Bounds on the magnetization curve of the mixed-spin (1, 1/2) Heisenberg antiferromagnet on a modulated square-octagon lattice, J = (1, 1, 1/2, 1/3)

Spins 1 (A sites) and 1/2 (B, C and D sites) sit on an infinite square-octagon lattice with a periodic pattern of couplings. Its 2D cell has eight sites (A1, A2, B1, B2, C1, C2, D1, D2), and C2(−1,−1) is C2 shifted by (−1,−1) cells. Each cell's twelve bonds form four symmetry classes:
class 1, J₁ = 1: A1–B1, A1–B2, A2–B1, A2–B2 (making squares)
class 2, J₂ = 1: A1–C2(−1,−1), A2–C1 (making dimers)
class 3, J₃ = 1/2: C1–D1, C1–D2, C2–D1, C2–D2 (making squares)
class 4, J₄ = 1/3: B1–D2(0,−1), B2–D1(−1,0) (making dimers)
H = Σ J Sᵢ·Sⱼ − h Σ Sᶻᵢ counts each bond once, with ħ = 1. Bound the ground-state energy per site e at every h ≥ 0, and the field h* at which all spins become polarized.

Decimal bounds and ranges are rounded outwards (lower ends down, upper ends up). Gaps and the trial energy's size come from the rounded bounds.

Let c₁, c₂, c₃, c₄ be the mean of ⟨S·S⟩ over each class, and m that of ⟨Sᶻ⟩, which by site letter is m = (1/4)m(A) + (1/4)m(B) + (1/4)m(C) + (1/4)m(D). Then e = (1/2)c₁ + (1/4)c₂ + (1/4)c₃ + (1/12)c₄ − hm. A piece with total spin T has Tᶻ ≤ T, so any rising line under its levels, plotted against T, is an operator inequality in Tᶻ. Averaged over the piece's symmetry copies, it holds for these means in any state. S₁, S₂, … are a piece's spins as listed, and a sum of spins shares its letter with its quantum number.

The bond B1–A1 has levels −1, 1/2 at T = 1/2, 3/2, so c₁ ≥ max[−1, (3/2)m(A) + (3/2)m(B) − 7/4].
The bond C2(−1,−1)–A1 likewise gives c₂ ≥ max[−1, (3/2)m(A) + (3/2)m(C) − 7/4].
The bond C1–D1 has levels −3/4, 1/4 at T = 0, 1, so c₃ ≥ max[−3/4, m(C) + m(D) − 3/4].
The bond B1–D2(0,−1) likewise gives c₄ ≥ max[−3/4, m(B) + m(D) − 3/4].
(a) On the square {B1, B2, A1, A2} (opposite corners first), K = S₁+S₂, L = S₃+S₄ and T = K+L give K·L = (1/2)T(T+1) − (1/2)L(L+1) − (1/2)K(K+1). Its lowest level for each T is −2, −3, −1, 2 at T = 0, 1, 2, 3, and Tᶻ averages to 2m(A) + 2m(B). So
  4c₁ ≥ max[−3, 4m(A) + 4m(B) − 5, 6m(A) + 6m(B) − 7].
(b) On the two-arm star {A1, B1, C2(−1,−1)}, K = S₂+S₃ and T = S₁+K give S₁·K = (1/2)T(T+1) − (1/2)K(K+1) − 1. Its lowest level for each T is −2, −1, 1 at T = 0, 1, 2, and Tᶻ averages to m(A) + m(B) + m(C). So
  c₁ + c₂ ≥ max[−2, m(A) + m(B) + m(C) − 2, 2m(A) + 2m(B) + 2m(C) − 3].
(c) On the three-arm star {C1, D1, D2, A2}, K = S₂+S₃+S₄ and T = S₁+K give S₁·K = (1/2)T(T+1) − (1/2)K(K+1) − 3/8. Its lowest level for each T is −1, −3/2, 1 at T = 1/2, 3/2, 5/2, and Tᶻ averages to m(A) + m(C) + 2m(D). So
  c₂ + 2c₃ ≥ max[−3/2, (5/2)m(A) + (5/2)m(C) + 5m(D) − 21/4].

Minimizing e under these, with c₁ ≤ 1/2, c₂ ≤ 1/2, c₃ ≤ 1/4, c₄ ≤ 1/4, |m(A)| ≤ 1, |m(B)| ≤ 1/2, |m(C)| ≤ 1/2 and |m(D)| ≤ 1/2, gives a broken line:
h | optimal c₁, c₂, c₃, c₄ | optimal m(A), m(B), m(C), m(D) | e ≥
0 to 1/3 | −3/4, −1, −1/4, −3/4 | 1/2, −1/2, 0, 1/2 | −3/4 − (1/8)h
1/3 to 3/4 | −3/4, −1, −1/4, −1/2 | 3/4, −1/4, −1/4, 1/2 | −35/48 − (3/16)h
3/4 to 4/3 | −3/4, −11/14, −5/14, −1/2 | 19/28, −5/28, −1/28, 3/7 | −59/84 − (25/112)h
4/3 to 29/15 | −3/4, −5/6, −1/3, −1/3 | 7/12, −1/12, −1/12, 1/2 | −25/36 − (11/48)h
29/15 to 19/9 | −3/4, −5/8, −1/8, −3/8 | 5/8, −1/8, 1/8, 1/2 | −19/32 − (9/32)h
19/9 to 28/9 | −3/4, −1/4, 1/4, −1/4 | 1/2, 0, 1/2, 1/2 | −19/48 − (3/8)h
28/9 to 67/18 | −1/4, 1/4, 1/4, −1/12 | 5/6, 1/6, 1/2, 1/2 | −1/144 − (1/2)h
above 67/18 | 1/2, 1/2, 1/4, 1/4 | 1, 1/2, 1/2, 1/2 | 11/24 − (5/8)h
As e is concave in h, and its slope is at least −5/8, only the corners need proof, each by a positive combination of the inequalities. For example:
  h = 0: e = (1/8)c₂ + (1/12)c₄ + (1/2)c₁ + (1/8)(c₂ + 2c₃) ≥ −1/8 − 1/16 − 3/8 − 3/16 = −3/4
  h = 29/15: e = (1/20)(−m(D)) + (11/60)(c₃ − m(C) − m(D)) + (1/12)(c₄ − m(B) − m(D)) + (1/10)c₁ + (11/60)(c₁ − m(A) − m(B)) + (13/60)(c₁ + c₂ − m(A) − m(B) − m(C)) + (1/60)(2c₂ + 4c₃ − 5m(A) − 5m(C) − 10m(D)) ≥ −1/40 − 11/80 − 1/16 − 3/40 − 11/48 − 13/30 − 7/40 = −91/80
  h = 67/18: e = (5/24)(−m(C)) + (43/72)(−m(D)) + (11/72)(2c₁ − 3m(A) − 3m(B)) + (1/36)(2c₂ − 3m(A) − 3m(C)) + (1/4)(c₃ − m(C) − m(D)) + (1/12)(c₄ − m(B) − m(D)) + (7/36)(c₁ + c₂ − 2m(A) − 2m(B) − 2m(C)) ≥ −5/48 − 43/144 − 77/144 − 7/72 − 3/16 − 1/16 − 7/12 = −269/144

Trial states give upper bounds. In the cone state the spins have azimuth 0° at A1, 0° at A2, 180° at B1, 180° at B2, 180° at C1, 180° at C2, 0° at D1, 0° at D2 in every cell, and one polar angle θ. So e ≤ −(11/24) sin²θ + (11/24) cos²θ − (5/8)h cos θ, which is least at cos θ = (15/44)h, up to 1.
State 1 has A1, A2, D1 and D2 down and the rest up: c₁ = −1/2, c₂ = −1/2, c₃ = −1/4, c₄ = −1/4 and m = −1/8, so e ≤ −11/24 + (1/8)h.
State 2 has B1, B2, C1 and C2 down and the rest up: c₁ = −1/2, c₂ = −1/2, c₃ = −1/4, c₄ = −1/4 and m = 1/8, so e ≤ −11/24 − (1/8)h.
State 3 has all spins up: c₁ = 1/2, c₂ = 1/2, c₃ = 1/4, c₄ = 1/4 and m = 5/8, so e ≤ 11/24 − (5/8)h.

The pieces are added one at a time below. Gaps are relative to 0.458, the size of the trial energy at h = 0. The last column is what the inequalities allow once e is at most the trial energy, before that is rounded.
h | e ≥ from bonds | with (a) | with (b) | with (c) | e ≤ | gap | m over its saturated value
0 | −1.000 | −0.875 | −0.875 | −0.750 | −0.458 (state 1) | 64% | ≤ 0.56
1 | −1.125 | −1.000 | −1.000 | −0.926 | −0.583 (state 2) | 75% | ≤ 0.75
2 | −1.417 | −1.292 | −1.167 | −1.157 | −0.884 (cone) | 60% | 0.10 to 0.92
3 | −1.792 | −1.667 | −1.521 | −1.521 | −1.416 (state 3) | 23% | 0.41 to 1.00

Above h = 67/18 the lower bound equals the polarized state's energy, so h* ≤ 67/18. The cone is lower than that state up to h = 44/15. Small tilts εu, with u = −5, −5, 8, 8, 3, 3, −1, −1 on A1, A2, B1, B2, C1, C2, D1, D2, do better. As Σ(uᵢ − uⱼ)² is 676, 128, 64 and 162 by class, they change a cell's energy by ε²/2 times hΣSᵢuᵢ² − ΣJSᵢSⱼ(uᵢ − uⱼ)² = 124h − 847/2, which is negative for h < 847/248. So 3.415 ≤ h* ≤ 3.723.